From D towards DQG, one inequality at a time: triplet FCB, (8e, 7o)

The model geometry, chosen for the triplet, is linear, with these bond lengths in Å: B–C 1.35; C–F 1.27. H is the Coulomb Hamiltonian of 8 electrons in the 7 natural orbitals of a ³B₁ CASSCF/def2-SVP solution, with 6 inner orbitals (6 a₁) kept full. This finite model is defined by its integrals in double precision, and its lower bounds say nothing about the continuum.

Orbitals (C2v labels; main atomic weights):
1 (b₂), 2 (b₁): F 2pπ
3 (b₂): π(B–C); C 2p 56%, B 2p 42%
4 (a₁): σ on B; B 2s 53%, B 2p 47%
5 (b₁): π(B–C); C 2p 51%, B 2p 44%
6 (b₂): π*(B–C); B 2p 58%, C 2p 40%
7 (b₁): π*(B–C); B 2p 55%, C 2p 41%

The determinant Φ with occupations |2221100⟩ and unpaired spins up lies at −161.6515 hartree. E is H's lowest triplet eigenvalue, in millihartree (mEh) from there, and −E will be called the correlation energy. Starting from the D lower bound, how much does each short violated inequality of type Q or G buy?

Energy bounds are rounded outwards (lower ones down, upper ones up). The gaps and percentages that follow come from the printed numbers.

⟨H⟩ is linear in the one- and two-electron density matrices (the moments), so its minimum under conditions that every state obeys is a lower bound, here certified in interval arithmetic. The minimizing moments are called the optimum. With annihilators a, occupations n = a†a and their total N, ⟨B†B⟩ ≥ 0 for any linear combination B of monomials aa (D), a†a† (Q) or a†a (G). With S_z = S = 1, the sum rules are ⟨X(N↑ − 5)⟩ = ⟨X(N↓ − 3)⟩ = ⟨XS₊⟩ = 0 for X = 1 or a†a.

Full CI (147 ³B₁ functions) gives a state Ψ with the leading weights |2221100⟩ 0.943, |2201120⟩ 0.022, |2211011⟩ 0.018, |2211110⟩ 0.014, |1121111⟩ 0.00052, |2021201⟩ 0.00052 and occupations 1.999, 1.997, 1.922, 1.000, 0.983, 0.078, 0.021. Another triplet lies only about 2.1 mEh higher, so an optimum may resemble a mixture of states more than Ψ. Ψ proves E ≤ −45.90 and is numerically exact, so a lower bound's gap to that is its own slack. D gives E ≥ −4798.5, a gap of 10354% of the correlation energy, and DQG gives E ≥ −49.38 (7.6%, in 0.3 s). Each step below finds a few monomials that expose a violation in the last optimum, imposes the condition on all their combinations (a small block of its matrix), and minimizes again. Progress is given as a share of the way from D to DQG. Moments are uncertified, and those of the D optimum include the occupations 0.000, 3.775, 0.000, 4.000, 0.143, 0.000, 0.082.

Step 1. The optimum violates G on orbitals 2 [F 2pπ] and 4 [σ on B]. For B = a†₄↑a₂↑, B†B = n₂↑(1−n₄↑) = n₂↑ − n₂↑n₄↑ has the mean 0.010 in Ψ, but −7.077 in that optimum. Then E ≥ −4787.5, up by 11.0, and 0.2% of the way.

Step 2. The optimum violates G on orbitals 1 [F 2pπ] and 4 [σ on B]. For B = a†₄↑a₁↑, B†B = n₁↑(1−n₄↑) = n₁↑ − n₁↑n₄↑ has the mean 0.010 in Ψ, but −7.322 in that optimum. Then E ≥ −4655.1, up by 132.4, and 3.0% of the way.

Step 3. The optimum violates G on orbitals 2 [F 2pπ] and 4 [σ on B]. For B = a†₂↑a₄↓, B†B = (1−n₂↑)n₄↓ = n₄↓ − n₂↑n₄↓ has the rounded mean 0.000 in Ψ, but −4.579 in that optimum. Then E ≥ −4648.5, up by 6.6, and 3.2% of the way.

Step 4. The optimum violates G on orbitals 1 [F 2pπ] and 4 [σ on B]. For B = a†₁↑a₄↓, B†B = (1−n₁↑)n₄↓ = n₄↓ − n₁↑n₄↓ has the rounded mean 0.000 in Ψ, but −4.270 in that optimum. Then E ≥ −4541.2, up by 107.3, and 5.4% of the way.

Step 5. The optimum violates G on orbitals 2 [F 2pπ] and 3 [π(B–C)]. For B = a†₂↑a₃↓, B†B = (1−n₂↑)n₃↓ = n₃↓ − n₂↑n₃↓ has the mean 0.001 in Ψ, but −3.614 in that optimum. Then E ≥ −4533.4, up by 7.8, and 5.6% of the way.

Step 6. The optimum violates G on orbitals 1 [F 2pπ] and 5 [π(B–C)]. For B = a†₁↑a₅↑, B†B = (1−n₁↑)n₅↑ = n₅↑ − n₁↑n₅↑ has the mean 0.001 in Ψ, but −2.614 in that optimum. Then E ≥ −4527.8, up by 5.6, and 5.7% of the way.

Step 7. The optimum violates G on orbitals 2 [F 2pπ] and 3 [π(B–C)]. For B = a†₃↑a₂↓, B†B = n₂↓(1−n₃↑) = n₂↓ − n₂↓n₃↑ has the mean 0.032 in Ψ, but −2.053 in that optimum. Then E ≥ −4525.1, up by 2.7, and 5.8% of the way.

Step 8. The optimum violates G on orbitals 2 [F 2pπ] and 5 [π(B–C)]. For B = a†₂↑a₅↓, B†B = (1−n₂↑)n₅↓ = n₅↓ − n₂↑n₅↓ has the mean 0.001 in Ψ, but −2.390 in that optimum. Then E ≥ −4519.6, up by 5.5, and 5.9% of the way.

Step 9. The optimum violates G on orbitals 1 [F 2pπ] and 3 [π(B–C)]. For B = a†₁↑a₃↑, B†B = (1−n₁↑)n₃↑ = n₃↑ − n₁↑n₃↑ has the mean 0.001 in Ψ, but −3.003 in that optimum. Then E ≥ −4309.4, up by 210.2, and 10% of the way.

Step 10. The optimum violates G on orbitals 2 [F 2pπ] and 6 [π*(B–C)]. For B = a†₂↑a₆↓, B†B = (1−n₂↑)n₆↓ = n₆↓ − n₂↑n₆↓ has the rounded mean 0.000 in Ψ, but −2.068 in that optimum. Then E ≥ −4271.6, up by 37.8, and 11% of the way.

Some later steps, taken in the same way:
step | type | the block's lowest eigenvalue | E ≥ | of the way | gap over −E
15 | G | −2.6 | −3355.5 | 30% | 7210%
20 | G | −1.2 | −3058.1 | 37% | 6563%
30 | G | −0.83 | −2657.1 | 45% | 5689%
40 | Q | −0.79 | −2183.5 | 55% | 4657%

At step 10, withdrawing the block of step 1, 2, 3, 4, 5, 6, 7, 8, 9 or 10 would cost under 0.1, 391.6, 375.9, 49.7, 218.5, 260.4, 4.1, 253.3, 248.0 or 37.8 mEh. After step 40, the whole matrices still have an eigenvalue of −1.2 in Q and −3.8 in G.